A strict-correlation bound on the ground state of four electrons hopping on 11 sites of a square lattice

A finite lattice model has four spin-polarized electrons, at most one per site. The sites are A (1,0), B (2,0), C (3,0), D (0,1), E (1,1), F (2,1), G (3,1), H (0,2), J (1,2), K (2,2), L (3,2):

    A B C
  D E F G
  H J K L

The Coulomb pair energy 100/r is rounded to w = 100, 71, 50, 45, 35, 33, 32, 28 at squared distances r² = 1, 2, 4, 5, 8, 9, 10, 13. An attraction −w to each of C, G and K (−140 on the site itself) gives the rounded site energies v = A −140, B −221, C −285, D −110, E −166, F −271, G −311, H −110, J −180, K −256, L −250. With n_i counting the particles on site i, the Hamiltonian is Ĥ = T + Σ v_i n_i + W, where W is the total repulsion and T hops with amplitude −t = −30 along the bonds AB, AE, BC, BF, CG, DE, DH, EF, EJ, FG, FK, GL, HJ, JK, KL. E₀ is its lowest eigenvalue.

Bounds are rounded outwards (lower ones down, upper ones up). Gaps come from the printed numbers.

The pair energies are
    B   C  D   E   F   G   H   J   K   L
A 100  50 71 100  71  45  45  50  45  35
B     100 45  71 100  71  35  45  50  45
C         32  45  71 100  28  35  45  50
D            100  50  33 100  71  45  32
E                100  50  71 100  71  45
F                    100  45  71 100  71
G                         32  45  71 100
H                            100  50  33
J                                100  50
K                                    100

Upper bounds. Without hopping, the best configuration (list of occupied sites) is CGJL, with repulsion 100 + 35 + 50 + 45 + 100 + 50 = 380 and site energy −1026, so E₀ ≤ −646. A trial vector from diagonalizing 330 states gives E₀ ≤ −773.53, with ⟨n⟩ = A 0.11, B 0.18, C 0.92, D 0.08, E 0.26, F 0.38, G 0.63, H 0.10, J 0.33, K 0.51, L 0.50. Gaps are relative to the 127.53 that hopping gains.

Lower bounds. For any potential u, Ĥ = (T + Σ (v_i + u_i) n_i) + (W − Σ u_i n_i). The first part describes free fermions, and is at least the sum of its lowest filled levels, which are rounded down here. The second is classical, and is at least its minimum over the 330 configurations.
1. Take u = 0. The filled levels sum to −356.05 − 300.16 − 283.76 − 264.66 = −1204.63. The classical minimum is 241, at ACHL. So E₀ ≥ −963.63 (gap 149%).
2. Take u = −v, which leaves bare hopping. The filled levels sum to −88.43 − 56.73 − 43.50 − 22.26 = −210.92. The classical minimum is 380 − 1026 = −646, at CGJL. So E₀ ≥ −856.92 (gap 65%).
3. Take the mean field of the trial occupations, Σ_{j≠i} w_ij ⟨n_j⟩, rounded and shifted: u = (36, 98, 14, 8, 65, 123, 92, 0, 43, 72, 57). The filled levels sum to −294.12 − 245.45 − 207.32 − 188.08 = −934.97. The classical minimum is 315 − 270 = 45, at BDGK. So E₀ ≥ −889.97 (gap 91%).
4. Maximize over u, which is Kohn–Sham theory with the strictly correlated functional, and round: u = (49, 110, 108, 6, 75, 140, 144, 0, 50, 94, 89). The filled levels sum to −232.77 − 199.44 − 178.55 − 152.75 = −763.51. The classical minimum is 356 − 395 = −39, at ACGK (tied with BDGK, BEGK, BGHK, CEGK, CFHL and CFJL). So E₀ ≥ −802.51 (gap 23%).

Before u is rounded, mixtures of the free ground states and of the classical minima share one density, A 0.09, B 0.22, C 0.78, D 0.09, E 0.18, F 0.55, G 0.45, H 0.22, J 0.42, K 0.45, L 0.55 (uncertified). The determinant of the filled levels is itself a trial state, with energy at most −762.3. The gap of 28.98 has two sources: the trial vector lies 5.60 above step 4's sum of levels and 23.38 above its classical minimum. Eight of the vector's likeliest configurations are
configuration | repulsion W | Σu | W − Σu above its minimum | probability
CEGK | 45 + 100 + 45 + 50 + 71 + 71 = 382 | 421 | 0 | 0.105
CFJL | 71 + 35 + 50 + 71 + 71 + 50 = 348 | 387 | 0 | 0.092
CFGK | 71 + 100 + 45 + 100 + 100 + 71 = 487 | 486 | 40 | 0.056
CGJL | 100 + 35 + 50 + 45 + 100 + 50 = 380 | 391 | 28 | 0.051
ACGK | 50 + 45 + 45 + 100 + 45 + 71 = 356 | 395 | 0 | 0.047
CEGL | 45 + 100 + 50 + 50 + 45 + 100 = 390 | 416 | 13 | 0.046
CFKL | 71 + 45 + 50 + 100 + 71 + 100 = 437 | 431 | 45 | 0.042
BCGK | 100 + 71 + 50 + 100 + 45 + 71 = 437 | 456 | 20 | 0.035

Changing the hopping, with u optimized anew and each gap relative to that hopping's gain:
t | E₀ ≥, with u = 0 | E₀ ≥, best u | E₀ ≤ | gap
2 | −883.0 | −649.36 | −647.61 | 109%
5 | −886.9 | −662.52 | −655.08 | 82%
20 | −926.5 | −743.92 | −721.80 | 29%
30 | −963.7 | −802.51 | −773.53 | 23%
50 | −1053.5 | −927.00 | −893.65 | 13%
200 | −2031.3 | −1950.13 | −1916.13 | 2.7%